A one-dimensional cluster A₃BC with contact forces

The real line holds three bosons A of mass 4, one particle B of mass 4 and one particle C of mass 9. H = Σpᵢ²/2mᵢ + Σgᵢⱼδ(xᵢ − xⱼ) over ten pairs (ħ = 1), where g(AA) = −1, g(AB) = −4, g(AC) = −2 and g(BC) = −1. Is A₃BC stable, and where is the bottom E of its spectrum?

Decimal bounds, including those on the margin of stability, are rounded outwards (lower ones down, upper ones up). Percentages come from the printed bounds.

A pair of reduced mass μ has the cusp exp(−κ|x|), with κ = −μg: κ(AA) = 1 × 2 = 2, κ(AB) = 4 × 2 = 8, κ(AC) = 2 × 36/13 = 72/13 and κ(BC) = 1 × 36/13 = 36/13. So A₂ is bound at −½ × 2 × 1 = −1, AB is bound at −½ × 8 × 4 = −16, AC is bound at −½ × 72/13 × 2 = −72/13 and BC is bound at −½ × 36/13 × 1 = −18/13.

Hall–Post: the internal kinetic energy is the sum of the pairs' relative ones with weights (mᵢ + mⱼ)/25, and each weight divides that pair's energy. That gives E ≥ −3 × 1/(8/25) − 3 × 16/(8/25) − 3 × (72/13)/(13/25) − (18/13)/(13/25) = −20175/104 ≥ −193.9904.

Barta: E is at least the least Hψ/ψ of any positive ψ. The product ψ of the ten cusps cancels every δ, and decays in each gap at the rate a = Σκ of the pairs spanning it. With vᵢ = −∂ᵢ ln ψ/mᵢ, the ten orderings up to reflection have
ordering | a | v | Hψ/ψ = −Σ½mv² | probability, rounded to sum to 1
AAABC | 228/13, 404/13, 528/13, 252/13 | −57/13, −44/13, −31/13, 69/13, 28/13 | −25342/169 | 0.0731
AAACB | 228/13, 404/13, 528/13, 348/13 | −57/13, −44/13, −31/13, 20/13, 87/13 | −29230/169 | 0.0530
AABAC | 228/13, 404/13, 336/13, 252/13 | −57/13, −44/13, 17/13, 21/13, 28/13 | −15358/169 | 0.1150
AABCA | 228/13, 404/13, 336/13, 228/13 | −57/13, −44/13, 17/13, 12/13, 57/13 | −18094/169 | 0.1271
AACAB | 228/13, 404/13, 368/13, 348/13 | −57/13, −44/13, 4/13, 5/13, 87/13 | −25630/169 | 0.0760
AACBA | 228/13, 404/13, 368/13, 228/13 | −57/13, −44/13, 4/13, 35/13, 57/13 | −19390/169 | 0.1160
ABAAC | 228/13, 368/13, 336/13, 252/13 | −57/13, −35/13, 8/13, 21/13, 28/13 | −13486/169 | 0.1262
ABACA | 228/13, 368/13, 336/13, 228/13 | −57/13, −35/13, 8/13, 12/13, 57/13 | −16222/169 | 0.1395
ACAAB | 228/13, 336/13, 368/13, 348/13 | −57/13, −12/13, −8/13, 5/13, 87/13 | −22462/169 | 0.0914
BAAAC | 348/13, 368/13, 336/13, 252/13 | −87/13, −5/13, 8/13, 21/13, 28/13 | −19726/169 | 0.0827
The least value, in AAACB, proves E ≥ −29230/169 ≥ −172.9586. The probabilities go as 1/Πa, and averaging with their unrounded values gives E ≤ −114.2858.

The v need not be a gradient. Squaring ∂ᵢ + mᵢvᵢ proves E ≥ −max Σ½mv² whenever the separation speeds of two neighbours, before and after their exchange, add up to at least −2g: 2 for AA, 8 for AB, 4 for AC and 2 for BC. The optimum rounds to this, with v reversed and negated in mirror images.
ordering | v | Σ½mv²
AAABC | −4.07, −3.07, −2.07, 4.05, 2.3 | 117.1594
AAACB | −3.85, −2.85, −1.85, 1.47, 5.22 | 116.95585
AABAC | −4.77, −3.77, 0.29, 2.17, 2.71 | 116.56605
AABCA | −4.57, −3.57, 1.05, 1.11, 4.57 | 116.77885
AACAB | −3.91, −2.91, 0.1, 0.78, 5.83 | 116.752
AACBA | −4.25, −3.25, 0.16, 2.1, 5.05 | 117.1902
ABAAC | −5.37, −3.16, 0.78, 1.78, 2.66 | 117.0388
ABACA | −5.27, −2.69, 0.69, 1.28, 4.4 | 117.063
ACAAB | −4.01, −1.21, −0.22, 0.78, 6.2 | 116.94225
BAAAC | −6.5, −0.71, 0.29, 1.29, 2.49 | 116.90505
In ABACA, for instance, AB has 2.58 + 5.42 = 8 with BAACA, BA has 3.38 + 4.62 = 8 with AABCA, AC has 0.59 + 3.41 = 4 with ABCAA and CA has 3.12 + 0.88 = 4 with ABAAC. Hence E ≥ −117.1902.

For an upper bound, let the rate in a gap depend freely on the two groups that it separates: a = 18.2 for A–A₂BC, 24.9 for B–A₃C, 21.8 for C–A₃B, 31.1 for A₂–ABC, 29.2 for AB–A₂C, 28.1 for AC–A₂B and 38.6 for BC–A₃.
ordering | probability | v | Σ½mv² | contacts Σga
AAABC | 0.0758 | −4.55, −3.225, −1.875, 4.2, 109/45 | 130.9 | −18.2 − 31.1 − 154.4 − 21.8 = −225.5
AAACB | 0.0663 | −4.55, −3.225, −1.875, 137/90, 6.225 | 157.2 | −18.2 − 31.1 − 77.2 − 24.9 = −151.4
AABAC | 0.1041 | −4.55, −3.225, 0.75, 1.575, 109/45 | 94.69 | −18.2 − 124.4 − 112.4 − 43.6 = −298.6
AABCA | 0.1246 | −4.55, −3.225, 0.75, 1.1, 4.55 | 110.2 | −18.2 − 124.4 − 28.1 − 36.4 = −207.1
AACAB | 0.0877 | −4.55, −3.225, 19/90, 1.075, 6.225 | 142.2 | −18.2 − 62.2 − 58.4 − 99.6 = −238.4
AACBA | 0.1199 | −4.55, −3.225, 19/90, 2.75, 4.55 | 118.9 | −18.2 − 62.2 − 29.2 − 72.8 = −182.4
ABAAC | 0.1108 | −4.55, −2.75, 0.275, 1.575, 109/45 | 88.04 | −72.8 − 116.8 − 28.1 − 43.6 = −261.3
ABACA | 0.1328 | −4.55, −2.75, 0.275, 1.1, 4.55 | 103.5 | −72.8 − 116.8 − 56.2 − 36.4 = −282.2
ACAAB | 0.0970 | −4.55, −1.1, −0.275, 1.075, 6.225 | 126.8 | −36.4 − 56.2 − 29.2 − 99.6 = −221.4
BAAAC | 0.0810 | −6.225, −1.075, 0.275, 1.575, 109/45 | 111.3 | −99.6 − 29.2 − 28.1 − 43.6 = −200.5
The unrounded entries give E ≤ −115.4454, and sums of 3, 8 and 24 such functions, with identical particles told apart and then symmetrized, give −115.6607, −115.9420 and −116.0706 (3.9 s).

Against E ≤ −116.0706, relative gaps are 67% for Hall–Post, 49% for Barta and 0.75% for the unrounded v, whose bound is −116.9379 (30 ms). Uncertified, the optimum's multipliers (and the trial state) give probability 0.125 (0.131) to ABACA, 0.122 (0.122) to AABCA and 0.121 (0.120) to AACBA, the trial state's three likeliest orderings, while ⟨δ⟩ is 8.28 (8.42) for AA, 11.44 (11.22) for AB, 10.25 (10.30) for AC and 10.30 (10.26) for BC.

The same bound on the fragments gives thresholds of at least −70.6667 for C + A₃B, at least −66.7901 for A + A₂BC, at least −44.8927 for AC + A₂B, at least −30.9509 for AB + A₂C, at least −29.2353 for B + A₃C, at least −29.2181 for A₂ + ABC and −70/13 for BC + A₃. So A₃BC is stable, by at least 45.4039, or about 39% of |E|.